Densest packings on the honeycomb lattice that avoid given separations

The infinite honeycomb lattice consists of the integer points (x, y) with x − y not divisible by 3, with metric R² = x² + xy + y². Each site has an occupation n = 0 or 1. Pairs fall into symmetry classes, and no two particles may form a pair of an excluded class.

class | R² | example | pairs per site
2 | 3 | (2,0) to (0,1) | 3
3 | 4 | (−1,0) to (1,0) | 3/2
4 | 7 | (−2,0) to (0,1) | 3
6 | 12 | (−2,0) to (0,2) | 3
8 | 16 | (−2,0) to (2,0) | 3/2
9 | 19 | (−2,0) to (1,2) | 3

Bound the greatest density θ of this hard-core gas, over all configurations, when the excluded classes are {2, 3, 4}, {2, 3, 4, 6}, {2, 3, 4, 6, 8} or {2, 3, 4, 6, 8, 9}.

An inequality that holds in every state of a small cluster can be averaged over all the cluster's symmetry images. That makes it a linear constraint on θ = ⟨n⟩ in any configuration, periodic or not. Below, a, b, c, … are the values on a cluster's sites, in order, and brackets give the classes of their pairs.

Excluding {2, 3, 4}.
On the pair a (2,0), b (0,1) [excluded], ⟨(1−a)(1−b)⟩ = 1 − 2θ ≥ 0. Hence θ ≤ 1/2.
On the equilateral triangle a (2,0), b (0,1), c (1,2) [all pairs excluded], only one particle fits, so 1 − 3θ ≥ 0. Hence θ ≤ 1/3.
On a cluster of 22 sites, optimized weights (not listed), checked on all 939 allowed states, give 15 − 77θ ≥ 0. Hence θ ≤ 15/77.
With particles only at (1,0), (5,0), (0,1), (5,1), (0,5), (1,5), with periods (4,4), (−4,8) (32-site 4×4 cell), θ = 3/16, which is 9/1232 short.

Excluding {2, 3, 4, 6}.
On a (0,−2), b (2,−2), c (0,−1), d (1,−1), e (3,−1), f (−2,0), g (−1,0), k (1,0), l (2,0), m (−1,1), o (0,1), p (2,1), r (−2,2), s (0,2), t (1,2), u (−1,3), add these lines, whose means follow the arrows:
  2(a + f) − 3(b + c + d + e + g + k + m + o + p + r + t + u) → −32θ
  3(bd + mr) − 3(lp + st) → 0, in a further class 1, with R² = 1
  3(bp + rt) + 2(ce + gu) − 5(ao + fk) → 0, in a further class 5, with R² = 9
  3(ct + gp) + cu + eg − 4(ae + fu) → 0, in a further class 7, with R² = 13
  2(au + ef) − 2(at + fp) → 0, in a further class 10, with R² = 21
Over 130 allowed states the least sum is −6, so 3 − 16θ ≥ 0. Hence θ ≤ 3/16.
With the same packing, θ = 3/16 is attained.

Excluding {2, 3, 4, 6, 8}.
On the regular hexagon a (0,−2), b (2,−2), c (−2,0), d (2,0), e (−2,2), f (0,2) [all pairs excluded], only one particle fits, so 1 − 6θ ≥ 0. Hence θ ≤ 1/6.
With particles only at (1,0), with periods (3,0), (0,3) (6-site √3×√3 cell), θ = 1/6 is attained.

Excluding {2, 3, 4, 6, 8, 9}. The bound θ ≤ 1/6 still holds.
With the same packing, θ = 1/6 is attained.

excluded classes | sites in the largest cluster that the bound uses | upper bound | packing's density | gap relative to that density
{2, 3, 4} | 22 | 15/77 | 3/16 | 3.9%
{2, 3, 4, 6} | 16 | 3/16 | 3/16 | 0
{2, 3, 4, 6, 8} | 6 | 1/6 | 1/6 | 0
{2, 3, 4, 6, 8, 9} | 6 | 1/6 | 1/6 | 0